Density-matrix bounds for HSiC⁻ as the orbital space grows

The model geometry is linear, with these bond lengths in Å: Si–C 1.69; Si–H 1.52. H(M) is the Coulomb Hamiltonian of 10 electrons in the 5 highest filled orbitals of restricted Hartree–Fock/cc-pVTZ and the first M − 5 of their MP2 natural virtual orbitals, with 6 inner orbitals (4 a₁, 1 b₁, 1 b₂) kept full. This finite model is defined by its integrals in double precision, and its lower bounds say nothing about the continuum.

Orbitals (C2v labels; main atomic weights; outer means beyond the valence shells):
1 (a₁): σ(Si–C); C 2s 52%, Si 3s 31%
2 (a₁): σ(Si–H); H 1s 42%, Si 3p 31%
3 (a₁): mixed σ; C 2p 57%, C 2s 21%
4 (b₁), 5 (b₂): π(Si–C); Si 3p 57%, C 2p 41%
6 (b₁), 7 (b₂): π*(Si–C); C 2p 57%, Si 3p 40%
8 (a₁): σ*(Si–C, Si–H); Si 3s 42%, C 2p 29%
9 (a₁): outer σ
10 (a₁), 11 (a₂): outer Si dδ

E(M) is its lowest singlet eigenvalue, in millihartree (mEh) from the Hartree–Fock determinant Φ, at −327.1837 hartree. How tight are the lower bounds at M = 7, 8, 9 and 11, and does a bound for one space hold in the next?

Energy bounds are rounded outwards (lower ones down, upper ones up), and the tabulated MP2, CCSD and CCSD(T) energies towards E. The gaps and percentages that follow come from the printed numbers.

⟨H⟩ is linear in the one- and two-electron density matrices (the moments), so its minimum under conditions that every state obeys is a lower bound, here certified in interval arithmetic. The minimizing moments are called the optimum. With annihilators a, occupations n = a†a and their total N, ⟨B†B⟩ ≥ 0 for any linear combination B of monomials aa (D), a†a† (Q) or a†a (G). For aaa (T1) or a†aa (T2), the three-electron terms cancel in ⟨B†B + BB†⟩ ≥ 0. The moments are spin-invariant, and obey the sum rules ⟨X(N − 10)⟩ = ⟨XS_z⟩ = 0 for X = 1 or a†a.

The MP2 occupations of orbitals 6 to 11 are 0.094, 0.094, 0.073, 0.018, 0.014, 0.014. Full CI gives the trial states Ψ, which are numerically exact.
M | determinants | totally symmetric singlet functions | distinct moments | E ≤
7 | C(7,5)² = 441 | 60 | 209 | −70.311
8 | C(8,5)² = 3,136 | 328 | 352 | −119.014
9 | C(9,5)² = 15,876 | 1,436 | 570 | −135.882
11 | C(11,5)² = 213,444 | 15,568 | 1,117 | −159.76

Lower bounds, each with its gap over the correlation energy −E(M) and its seconds:
M | DQ | DQG | DQG+T1 | DQG+T1+T2
7 | −237.5 (238%, 0.05) | −74.29 (5.7%, 0.1) | −73.25 (4.2%, 0.2) | −71.299 (1.4%, 0.9)
8 | −718 (503%, 0.09) | −130.18 (9.4%, 0.2) | −127.20 (6.9%, 0.3) | −120.373 (1.1%, 2.2)
9 | −1092 (704%, 0.1) | −153.94 (13%, 0.2) | −146.87 (8.1%, 0.5) | −137.408 (1.1%, 4.5)
11 | −1704 (967%, 0.8) | −195.4 (22%, 1.1) | −179.12 (12%, 3.3) | −162.00 (1.4%, 34)

At M = 7 (moments are uncertified), the DQG optimum violates T1, for example on orbitals 4, 5 [π(Si–C)] and 7 [π*(Si–C)]. Take B₁ = a₇↓a₅↑a₄↑ and B₂ = a₇↑a₅↑a₄↓ (braces are anticommutators).
rounded mean of | Ψ | DQG
{B₁†, B₁} = n₄↑n₅↑n₇↓ + (1−n₄↑)(1−n₅↑)(1−n₇↓) = 1 − n₄↑ − n₅↑ − n₇↓ + n₄↑n₅↑ + n₄↑n₇↓ + n₅↑n₇↓ | 0.0124 | 0.0076
{B₂†, B₂} = n₄↓n₅↑n₇↑ + (1−n₄↓)(1−n₅↑)(1−n₇↑) | 0.0069 | 0.0061
{B₁†, B₂} = [n₅↑ + (1−n₅↑)]a†₄↑a†₇↓a₇↑a₄↓ = a†₄↑a†₇↓a₇↑a₄↓ | 0.0049 | 0.0084
In the last column the cross term's size exceeds the Cauchy–Schwarz limit √(0.0076×0.0061) = 0.0068. For B = B₁ − B₂, ⟨B†B + BB†⟩ = 0.0076 + 0.0061 − 2×0.0084 = −0.0031, against 0.0095 in Ψ. Alone, this 2×2 block gains next to nothing.

At M = 7, the DQG optimum violates T2, for example on orbitals 5 [π(Si–C)] and 6, 7 [π*(Si–C)]. Take B₁ = a†₆↓a₇↑a₅↓ and B₂ = a†₆↑a₇↑a₅↑.
rounded mean of | Ψ | DQG
{B₁†, B₁} = n₅↓(1−n₆↓)n₇↑ + (1−n₅↓)n₆↓(1−n₇↑) = n₆↓ − n₅↓n₆↓ + n₅↓n₇↑ − n₆↓n₇↑ | 0.013 | 0.005
{B₂†, B₂} = n₅↑(1−n₆↑)n₇↑ + (1−n₅↑)n₆↑(1−n₇↑) | 0.007 | 0.003
{B₁†, B₂} = −[n₇↑ + (1−n₇↑)]a†₅↓a†₆↑a₆↓a₅↑ = −a†₅↓a†₆↑a₆↓a₅↑ | −0.005 | −0.008
In the last column the cross term's size exceeds the Cauchy–Schwarz limit √(0.005×0.003) = 0.004. For B = B₁ + B₂, ⟨B†B + BB†⟩ = 0.005 + 0.003 − 2×0.008 = −0.008, against 0.010 in Ψ. Alone, this 2×2 block gives E ≥ −74.20, closing 2.3% of the gap.

At M = 8, the DQG optimum violates T1, for example on orbitals 2 [σ(Si–H)], 3 [mixed σ], 4 [π(Si–C)] and 6 [π*(Si–C)]. Take B₁ = a₆↑a₂↓a₂↑, B₂ = a₆↑a₃↓a₃↑ and B₃ = a₆↑a₄↓a₄↑.
rounded mean of | Ψ | DQG
{B₁†, B₁} = n₂↑n₂↓n₆↑ + (1−n₂↑)(1−n₂↓)(1−n₆↑) = 1 − n₂↑ − n₂↓ − n₆↑ + n₂↑n₂↓ + n₂↑n₆↑ + n₂↓n₆↑ | 0.0516 | 0.0578
{B₂†, B₂} = n₃↑n₃↓n₆↑ + (1−n₃↑)(1−n₃↓)(1−n₆↑) | 0.0457 | 0.0463
{B₃†, B₃} = n₄↑n₄↓n₆↑ + (1−n₄↑)(1−n₄↓)(1−n₆↑) | 0.0055 | 0.0021
{B₁†, B₂} = [n₆↑ + (1−n₆↑)]a†₂↑a†₂↓a₃↓a₃↑ = a†₂↑a†₂↓a₃↓a₃↑ | 0.0046 | 0.0072
{B₁†, B₃} = [n₆↑ + (1−n₆↑)]a†₂↑a†₂↓a₄↓a₄↑ = a†₂↑a†₂↓a₄↓a₄↑ | 0.0048 | 0.0078
{B₂†, B₃} = [n₆↑ + (1−n₆↑)]a†₃↑a†₃↓a₄↓a₄↑ = a†₃↑a†₃↓a₄↓a₄↑ | 0.0086 | 0.0101
For B = B₁ + B₂ − 6B₃, the last column gives ⟨B†B + BB†⟩ = 0.0578 + 0.0463 + 36×0.0021 + 2×0.0072 − 12×0.0078 − 12×0.0101 = −0.0207, against 0.1437 in Ψ. Alone, this 3×3 block gains next to nothing.

At M = 8, the DQG optimum violates T2, for example on orbitals 4 [π(Si–C)], 6, 7 [π*(Si–C)] and 8 [σ*(Si–C, Si–H)]. Take B₁ = a†₈↓a₈↑a₆↑, B₂ = a†₇↓a₇↑a₆↑ and B₃ = a†₄↓a₆↑a₄↑.
rounded mean of | Ψ | DQG
{B₁†, B₁} = n₆↑n₈↑(1−n₈↓) + (1−n₆↑)(1−n₈↑)n₈↓ = n₈↓ + n₆↑n₈↑ − n₆↑n₈↓ − n₈↑n₈↓ | 0.0174 | 0.0169
{B₂†, B₂} = n₆↑n₇↑(1−n₇↓) + (1−n₆↑)(1−n₇↑)n₇↓ | 0.0154 | 0.0134
{B₃†, B₃} = n₄↑(1−n₄↓)n₆↑ + (1−n₄↑)n₄↓(1−n₆↑) | 0.0080 | 0.0117
{B₁†, B₂} = [n₆↑ + (1−n₆↑)]a†₇↓a†₈↑a₈↓a₇↑ = a†₇↓a†₈↑a₈↓a₇↑ | −0.0069 | −0.0101
{B₁†, B₃} = −[n₆↑ + (1−n₆↑)]a†₄↓a†₈↑a₈↓a₄↑ = −a†₄↓a†₈↑a₈↓a₄↑ | −0.0029 | −0.0054
{B₂†, B₃} = −[n₆↑ + (1−n₆↑)]a†₄↓a†₇↑a₇↓a₄↑ = −a†₄↓a†₇↑a₇↓a₄↑ | −0.0038 | −0.0070
For B = B₁ + B₂ + B₃, the last column gives ⟨B†B + BB†⟩ = 0.0169 + 0.0134 + 0.0117 − 2×0.0101 − 2×0.0054 − 2×0.0070 = −0.0030, against 0.0136 in Ψ. Alone, this 3×3 block gains next to nothing.

The best bounds enclose the fall in E at each step. The last two columns name the first trial state that lies below the smaller space's lower bound.
step | at least | at most | undercuts DQG | undercuts DQ
7 → 8 | −71.299 − (−119.014) = 47.715 | −70.311 − (−120.373) = 50.062 | M = 8 | none here
8 → 9 | −120.373 − (−135.882) = 15.509 | −119.014 − (−137.408) = 18.394 | M = 9 | none here
9 → 11 | −137.408 − (−159.76) = 22.352 | −135.882 − (−162.00) = 26.118 | M = 11 | none here
So a bound does not carry over: the best one for M = 7, 8 or 9 is provably false in the next space.

Floating-point approximations, and the side of E(M) on which the bounds put them:
M | MP2 | CCSD | CCSD(T)
7 | −57.5 above | −68.1 above | −69.30 above
8 | −113.1 above | −115.1 above | −116.8 above
9 | −135.58 above | −131.8 above | −133.5 above
11 | −157.2 above | −154.3 above | −157.1 above
With all 67 virtual orbitals, MP2 gives −313.7.